Delsarte–Yudin and Cohn–Woo three-point bounds for 18 particles on the sphere S⁴ with the Gaussian core exp(−1.2r²)

N = 18 classical particles lie on the unit sphere in ℝ⁵, and r is the chord between two. The energy E sums exp(−1.2r²) over all 153 pairs, and E₀ is its minimum.

Bounds are rounded outwards (lower ones down, upper ones up). The percentages that pairs and triples leave or close come from the printed bounds, and shares of the slack are rounded so that they add up.

With t = x·y = 1 − r²/2, a pair has f(t) = exp(2.4t − 2.4). The zonal polynomials of S⁴ are P₁ = t, P₂ = (5t² − 1)/4, P₃ = (7t³ − 3t)/4, P₄ = (21t⁴ − 14t² + 1)/8, … By the addition theorem, each structure factor S_k = 1 + (1/9) Σ_pairs P_k(t) is a sum of squares. For h = Σ c_k P_k,
E = 162 c₀ − 9 h(1) + Σ_pairs (f − h) + 9 Σ_(k≥1) c_k S_k,
so E₀ ≥ 162 c₀ − 9 h(1) if h ≤ f and c₁, c₂, … ≥ 0.

Where should h touch f? The uniform moments are ⟨t^j⟩ = 0, 1/5, 0, 3/35, … If S₁ to S_m vanished, a particle's 17 partners would have Σ t^j = 18⟨t^j⟩ − 1 = −1, 13/5, −1, 19/35, … up to j = m. Rule m, the Gauss or Radau quadrature for these sums, puts w partners at each root t of a polynomial. As f's derivatives are nonnegative, its Hermite interpolant there is an h ≤ f. Each has c_k ≥ 0, and proves E₀ ≥ 9 Σ w f. The last column is the rule's own 1 + Σ w P_(m+1)(t), which no real configuration can make negative. All entries are calculated from the unrounded t and w.
m | polynomial | t (w) | f(t) | lower bound | S_(m+1)
1 | 17t + 1 | −1/17 (17) | 0.07877 | 12.05 | −3.2
2 | (t + 1)(10t − 1) | −1 (2.45), 1/10 (14.55) | 0.008230, 0.1153 | 15.27 | −2.5
3 | 15t² + 5t − 2 | −0.568 (6.22), 0.235 (10.78) | 0.02321, 0.1593 | 16.763 | 0.36
At m = 4 the rule needs w = −0.60 at t = −1. Rule 3 has S₅ = 2.6, S₆ = 1.3, S₇ = −0.16, S₈ = 1.0, S₉ = 1.3. Imposing S_k ≥ 0 up to k = 16 gives 16.779.

For an explicit h of degree 3, round the nodes to −0.6, −0.6, 0.2, 0.2 (doubled where h is tangent). Calculated unrounded and shown to 5 decimals, f's divided differences are
order 0: 0.02149, 0.02149, 0.14661, 0.14661
order 1: 0.05158, 0.15639, 0.35186
order 2: 0.13101, 0.24433
order 3: 0.14165
h = 0.02149 + 0.05158(t + 0.6) + 0.13101(t + 0.6)² + 0.14165(t + 0.6)²(t − 0.2)
= 0.08941 + 0.22579t + 0.27266t² + 0.14165t³
= 0.14394 + 0.2865 P₁ + 0.21813 P₂ + 0.08094 P₃.
Here f − h = (t + 0.6)²(t − 0.2)² f⁽⁴⁾(ξ)/24 ≥ 0, h(1) = 0.7295 and E₀ ≥ 16.75.

Could real particles follow rule 3? Call its shells A, B. The polynomials ℓ_a = Σ ℓ_ak P_k that are 1 on shell a and 0 on the others are 0.2924 − 1.2457 P₁, 0.7076 + 1.2457 P₁. Sums of their products would be uniform averages, so a pair in shell c, at t, would carry 18 Σ ℓ_ak ℓ_bk P_k(t)/n_k − ℓ_a(1)δ_bc − ℓ_b(1)δ_ac triangles with the other sides a and b, where n_k = 1, 5 counts harmonics. The table uses the unrounded t and ℓ.
ab on c | Gram determinant | count
AA on A | −0.335 | 0.272
AB on A | 0.451 | 4.944
BB on A | 0.505 | 5.84
AA on B | 0.451 | 2.85
AB on B | 0.505 | 3.366
BB on B | 0.861 | 6.418
The count is positive, although a negative determinant forbids the triangle, for AA on A. About one particle, each of its B partners would see others at azimuthal cosines −0.659 (×3.366), 0.19 (×6.418), so (from the unrounded values) their structure factors on S³ would start 0, 0, 0.16, 0.95, 2.68, 0.58, −0.1, first negative at k = 7.

For three distinct particles x, y, z let u = x·y, v = x·z, p = y·z − uv and q = (1 − u²)(1 − v²). The zonal polynomials of the azimuths about x become Q₀ = 1, Q₁ = p, Q₂ = (4p² − q)/3, Q₃ = 2p³ − pq, Q₄ = (16p⁴ − 12p²q + q²)/5, Q₅ = (16p⁵ − 16p³q + 3pq²)/3, … Averaged over triples, M_k[i, j] = 16⟨u^i v^j Q_k⟩ + ⟨u^(i+j) (1 − u²)^k⟩ is positive semidefinite, by the same addition theorem, and the Gram determinant requires q ≥ p². A semidefinite program adds this up to total degree D, and interval arithmetic verifies its bound.
D | moments | nearest shells t (w) with w > 0.06, uncertified | lower bound | seconds
6 | 22 | −0.6 (5), −0.39 (1.5), 0.24 (10.6) | no gain | 0.3
8 | 40 | −0.6 (4.9), −0.39 (1.5), 0.24 (10.6) | no gain | 0.3
10 | 66 | −0.65 (1.9), −0.53 (4.3), 0.11 (1.9), 0.26 (8.9) | 16.790 | 0.5
12 | 101 | −0.57 (6), −0.13 (0.4), 0.24 (10.5) | 16.794 | 1.1
14 | 146 | −0.56 (6.1), 0.22 (10.9) | 16.7972 | 3.5
16 | 203 | −0.66 (1.9), −0.53 (4), −0.22 (0.7), 0.21 (4.5), 0.26 (5.9) | 16.8003 | 13
At D = 12, 14 and 16 the partners aren't all resolved into sharp shells. Each t is a group's mean, and the rms spread about the means is 0.05, 0.08 and 0.03.

The best of 1000 numerical descents has, numerically, 4 kinds of site (8 + 4 + 4 + 2), with t from −0.752 to 0.388. Its verified energy gives 16.8003 ≤ E₀ ≤ 16.8963. Random positions average 23.707, so the correlation energy (the amount that the upper bound saves) is 6.811. Pairs alone leave 1.7% of the correlation energy. Triples close 0% of that at D = 6, 0% at D = 8, 9.4% at D = 10, 12.8% at D = 12, 15.5% at D = 14 and 18.2% at D = 16, leaving 1.4%.

At D = 12 the gain over pairs (uncertified) falls to 90% without M₀, 24% without M₁ and 4% without M₂. It stays above 95% without any one of q ≥ p², M₃, M₄ and M₅. These tests don't cover the other constraints. At D = 16, S₁ to S₇ are 0, 0, 0.0021, 0.48, 2.5, 1.3, 0.097 in the relaxed optimum (where 0 means under 10⁻⁴) and 3.3×10⁻⁶, 0.0054, 0.068, 0.51, 2.3, 1.3, 0.21 in the trial. On the trial, the certificate's slack comes from penalized triangles (40%), M₂ (33%), M₁ (16%) and smaller terms (11%).